Boundary terms in a cluster bound for the attractive Hubbard model on a branched chain with four sites per cell at n = 1

Spin-½ electrons move on an infinite one-dimensional lattice with sites A, B, C and D in each cell. Each cell's bonds, with the far end's cell offset in brackets, are of four types:
  α: A–C
  β: A–D
  γ: B–D
  δ: D–D(1)
Coordination numbers are 2 for A, 1 for B and C, and 4 for D.

  H = −Σ_bonds t T_ij + Σ_sites (U/2) q_i²,

with T_ij = Σ_σ (c†_iσ c_jσ + h.c.) and q_i = n_i − 1. Here t = 1 and U = −1. There is n = 1 electron per site, and e is the ground-state energy per site.

Take the clusters I = A0 B0 C0 D0 and II = A0 B0 D0 D1, with sites numbered 1 to 4 in that order. Sites are named by position, so B1 is site B of cell 1. Which equalities between the means of equivalent operators raise their lower bound on e most, starting from equal weights?

Bounds are rounded outwards (lower ones down, upper ones up). Gaps and percentages come from the printed numbers.

Averaging a ground state over the lattice's symmetries keeps its energy and gives equivalent terms equal means. So if a cluster operator h has the same total coefficient, for each type of term, as one cell of H, then 4e = ⟨h⟩, which is at least the lowest level λ of h over all sectors of particle number and Sᶻ. Particle–hole symmetry makes a chemical potential unnecessary. A cluster's means refer to the lowest state of h, or to a mixture if there are several. Cluster I has the bonds α 13, β 14, γ 24. Cluster II has the bonds β 13, γ 23, δ 34. Equal weights on all their symmetric copies give
  h on I = −T_13 − (1/3)(T_14 + T_24) − (1/6)(q_1² + q_2²) − 0.5 q_3² − 0.1 q_4²,
  h on II = −(2/3)(T_13 + T_23) − T_34 − (1/3)(q_1² + q_2²) − 0.2(q_3² + q_4²),
and, adding the two λ, e ≥ −1.6933. The largest sector has 36 states. Some of the means that should agree are (uncertified)
  q_1² in I 0.573, q_1² in II 0.834;
  q_2² in I 0.598, q_2² in II 0.834;
  q_4² in I 0.587, q_3² in II 0.531, q_4² in II 0.629;
  T_14 in I 0.481, T_13 in II 0.904;
  T_24 in I 1.904, T_23 in II 0.904.

Upper bounds come from trial states. Uncorrelated sites, filled at random so as to minimize just the on-site terms, have energy −0.5. A Hartree–Fock state with no appreciable local spins and about equal densities on equivalent sites gives e ≤ −1.4589. Matrix-product states of bond dimension 16, 40 and 100 give e ≤ −1.4539, −1.4821 and −1.4832. A gap is the distance from a lower bound to −1.4832, relative to the energy −0.5 + 1.4832 = 0.9832 gained over the uncorrelated sites.

If operators F and G are equivalent in the lattice, a multiple of F − G may be added to h, and the best one forces ⟨F⟩ = ⟨G⟩. We write P_ij = c†_i↑ c†_i↓ c_j↓ c_j↑ + h.c., X_ij = Σ_σ (c†_iσ c_jσ + h.c.)(n_i,−σ − ½) and Y_ij = Σ_σ (c†_iσ c_jσ + h.c.)(n_i,−σ − n_j,−σ)². For the five types of operator whose means disagree most, among simple ones on up to three orbitals, imposing just the most violated relation gives
  Y_24 in I − Y_23 in II, with mean 1.261: e ≥ −1.6421;
  T_24 in I − T_23 in II, with mean 1.000: e ≥ −1.6450;
  q_2² T_13 in II − q_2² T_14 in I, with mean 0.531: e ≥ −1.6782;
  q_2 q_3 in II − q_2 q_4 in I, with mean 0.424: e ≥ −1.6679;
  P_24 in I − P_23 in II, with mean 0.424: e ≥ −1.6658.
Each step below makes such trials and keeps the best, reoptimizing all coefficients. An arrow is a translation, and ~ another symmetry.
step | F | G | their sites | ⟨F⟩, ⟨G⟩ before | both after | lower bound | its rise as a share of the starting gap
1 | Y_24 in I | Y_23 in II | B0 D0 → B0 D0 | 1.849, 0.588 | 0.809 | −1.6421 | 24%
2 | q_1² in II | q_1² in I | A0 → A0 | 0.856, 0.569 | 0.612 | −1.6197 | 11%
3 | q_2² T_13 in II | q_2² T_14 in I | B0 A0 D0 → B0 A0 D0 | 0.817, 0.346 | 0.583 | −1.6105 | 4.4%
4 | q_4² in II | q_3² in II | D1 → D0 | 0.676, 0.529 | 0.537 | −1.6061 | 2.1%
5 | P_24 in I | P_23 in II | B0 D0 → B0 D0 | 0.346, 0.202 | 0.219 | −1.6031 | 1.4%
6 | T_24 in I | T_23 in II | B0 D0 → B0 D0 | 1.297, 1.120 | 1.155 | −1.6005 | 1.2%
7 | q_2 q_3 in II | q_2 q_4 in I | B0 D0 → B0 D0 | −0.211, −0.465 | −0.224 | −1.5979 | 1.2%
8 | T_13 in II | T_14 in I | A0 D0 → A0 D0 | 0.795, 0.722 | 0.769 | −1.5975 | 0.2%
9 | X_12 in II | X_12 in I | A0 B0 → A0 B0 | 0.063, −0.025 | −0.022 | −1.5972 | 0.1%

At step 2 the largest mismatch, 0.368 between q_2² T_13 in II and q_2² T_14 in I, would have gained 0.0063, against 0.0224 for the one kept. Steps 1, 3, 5, 7 and 9 bring in operators that h did not contain. Rounded to three decimals, the final certificate adds to h
  0.079(Y_24 in I − Y_23 in II) + 0.335(q_1² in II − q_1² in I) + 0.086(q_2² T_13 in II − q_2² T_14 in I) + 0.217(q_4² in II − q_3² in II) + 0.103(P_24 in I − P_23 in II) + 0.122(T_24 in I − T_23 in II) + 0.052(q_2 q_3 in II − q_2 q_4 in I) + 0.048(T_13 in II − T_14 in I) + 0.021(X_12 in II − X_12 in I).
With 0, 1, 2, … electrons the lowest levels are about −1.32, −1.97, −3.068, −3.068, −3.068, −3.068, −3.068, −1.97, −1.32 on I; −0.68, −1.85, −3.321, −3.321, −3.321, −3.321, −3.321, −1.85, −0.68 on II. The proved minima give e ≥ [−3.0682 − 3.3212]/4 ≥ −1.5974. A separate certificate, not shown, has less rounded coefficients, and its own minima over all particle numbers give −1.5972.

Optimizing the weights of H's terms imposes 6 relations and gives −1.5991. Whole families, with S_i the spin at i, S_ij = ½ c†_i σ c_j + h.c. (σ being the Pauli matrices) and R_kij = c†_k↑ c†_k↓ (c_i↓ c_j↑ + c_j↓ c_i↑) + h.c., add to that:
family | more relations | lower bound | share of that gap closed
+ X_ij | 2 | −1.5977 | 1.2%
+ q_k² T_ij | 2 | −1.5982 | 0.8%
+ q_k² S_i·S_j | 3 | −1.5985 | 0.5%
+ S_i·S_j | 3 | −1.5986 | 0.4%
+ S_k·S_ij | 1 | −1.5989 | 0.2%
+ Y_ij | 2 | −1.5990 | 0.1%
+ the families on up to two orbitals together | 16 | −1.5964 | 2.3%
+ the families on up to three orbitals together | 24 | −1.5956 | 3.0%
The single families' largest mismatches at the optimized weights are X_21 in I −0.016 against X_21 in II −0.132; q_2² T_13 in II 0.666 against q_2² T_14 in I 0.602; q_1² S_2·S_3 in II −0.066 against q_1² S_2·S_4 in I −0.080; S_2·S_3 in II −0.113 against S_2·S_4 in I −0.130; S_3·S_12 in II −0.156 against S_4·S_12 in I −0.174; Y_24 in I 1.009 against Y_23 in II 0.820.
The families q_i² q_j², R_kij, P_ij, q_k T_ij and q_i q_j, with eleven relations in all, gain next to nothing alone and have no row. The last row took 0.2 s from a warm start, and the nine chosen relations reach 98% of its gain over their starting point.

The gap 0.1124 of the best bound splits among the terms of H by the difference of their uncertified means:
term | coefficient per site | mean in the bound | in the best trial state | part of the gap
q_i² on B | −0.125 | 0.7490 | 0.6210 | 0.016
T_ij on α bonds | −0.25 | 1.7906 | 1.7809 | 0.002
T_ij on γ bonds | −0.25 | 1.1510 | 1.5255 | −0.094
T_ij on δ bonds | −0.25 | 1.4167 | 0.6623 | 0.189
Four smaller terms, not listed, make up −0.001.

Result: −1.5956 ≤ e ≤ −1.4832, a gap of 11%. The lower bound comes from adding the families on up to three orbitals together, by a separate certificate that is not shown. The best mean-field energy found, −1.4589, is too high by 0.0243 to 0.1367.